Levels of the one-dimensional well e^(−(x − 0.5)²) + 0.5e^(−(x + 0.5)²), from integrals of the potential

On the whole line, H = −d²/dx² − g v(x), with v = e^(−(x − 0.5)²) + 0.5e^(−(x + 0.5)²). Write its levels as −κ², with κ₁ > κ₂ > …. Bound κ₁ for g = 0.2, 0.6, 1.3, 2.5, 5 and 12, using only integrals of v and its derivatives. Relative errors are in brackets.

Bounds are rounded outwards (lower ones down, upper ones up). Percentages come from the printed numbers.

The Faddeev–Zakharov trace identities say that Σκ = I₁ + m₀, Σκ³ = I₃ − 3m₂, Σκ⁵ = I₅ + 5m₄ and Σκ⁷ = I₇ − 7m₆. The I are the Korteweg–de Vries integrals below, and mₙ = −∫₀^∞ kⁿ ln|t(k)| dk/π, where t is the transmission amplitude. Since |t| ≤ 1, the mₙ are moments of a positive measure, and dropping them gives bounds that alternate in direction.

Here v′ = (1 − 2x)e^(−(x − 1/2)²) + (−1/2 − x)e^(−(1/2 + x)²) and v″ = (−1 − 4x + 4x²)e^(−(x − 1/2)²) + (−1/2 + 2x + 2x²)e^(−(1/2 + x)²). Over the whole line, and enclosed in interval arithmetic,
∫v ≈ 2.658681
∫v² ≈ 2.326816
∫v³ ≈ 2.333378
∫v⁴ ≈ 2.477213
∫v′² ≈ 1.566643
∫vv′² ≈ 1.030192
∫v″² ≈ 3.179581

I₁ = (1/4)∫gv ≈ 0.6646702g
I₃ = (3/16)∫g²v² ≈ 0.4362780g²
I₅ = (5/32)∫(g³v³ − g²v′²/2) ≈ 0.3645903g³ − 0.1223940g²
I₇ = (35/256)∫(g⁴v⁴ − 2g³vv′² + g²v″²/5) ≈ 0.3386815g⁴ − 0.2816931g³ + 0.08694167g²

For g ≤ 1.3 there is exactly one level: I₁ > 0 requires one, a wall at x = 0.2 removes at most one, and a validated node count finds none on either side of it. So κ₁ lies above I₁ and I₅^(1/5) (if I₅ > 0), and below I₃^(1/3) and I₇^(1/7). Cauchy–Schwarz does better: m₂² ≤ m₀m₄ raises the lower bound, and m₄² ≤ m₂m₆ lowers the upper one. Errors are measured from the middle of the node count's interval.
- g = 0.2: the four integrals are about 0.132934, 0.0174511, −0.00197904 and 0.00176601. So κ₁ is above 0.132 (40%), and below 0.260 (19%) and 0.405 (85%). Cauchy–Schwarz leaves 0.172 (21%) to 0.240 (9.6%), and node counting gives 0.2189 < κ₁ < 0.2190.
- g = 0.6: the four integrals are about 0.398802, 0.157060, 0.0346897 and 0.0143464. So κ₁ is above 0.398 (24%) and 0.510 (2.6%), and below 0.540 (3.1%) and 0.546 (4.2%). Cauchy–Schwarz leaves 0.5158 (1.5%) to 0.5274 (0.69%), and node counting gives 0.52379 < κ₁ < 0.52380.
- g = 1.3: the four integrals are about 0.864071, 0.737310, 0.594159 and 0.495360. So κ₁ is above 0.864 (4.2%) and 0.9011 (0.14%), and below 0.9035 (0.13%) and 0.9046 (0.25%). Cauchy–Schwarz leaves 0.9012 (0.12%) to 0.90249 (0.019%), and node counting gives 0.902320 < κ₁ < 0.902321.

With any number of levels, κ₁³ ≤ I₃, κ₁⁷ ≤ I₇ and κ₁² ≥ I₅/I₃. If κ₁³ has to exceed I₃/2, then κ₁⁵ + (I₃ − κ₁³)^(5/3) ≥ I₅ is stronger.
- g = 2.5: the four integrals are about 1.66168, 2.72674, 4.93176 and 9.37168. So κ₁ is below 1.398 (1.6%) and 1.37668 (0.040%), and above 1.344 (2.3%) and 1.3740 (0.15%). As I₁ exceeds the best upper bound, there are at least two levels. Node counting gives 1.376127 < κ₁ < 1.376128, and numerically κ ≈ 1.376 and 0.4456, whose cubes make up 99% of I₃.
- g = 5: the four integrals are about 3.32335, 10.9070, 42.5139 and 178.638. So κ₁ is below 2.22 (6.2%) and 2.0976 (0.30%), and above 1.97 (5.8%) and 2.09043 (0.038%). As I₁ exceeds the best upper bound, there are at least two levels. Node counting gives 2.091221 < κ₁ < 2.091223, and numerically κ ≈ 2.091, 1.205 and 0.06606, whose cubes make up 99.9% of I₃.
- g = 12: the four integrals are about 7.97604, 62.8240, 612.387 and 6548.65. So κ₁ is below 3.98 (16%) and 3.509 (1.9%), and above 3.12 (9.4%). As I₁ exceeds twice the best upper bound, there are at least three levels. Node counting gives 3.4427 < κ₁ < 3.4428, and numerically κ ≈ 3.443, 2.591, 1.645 and 0.4873, whose cubes make up 99.9% of I₃.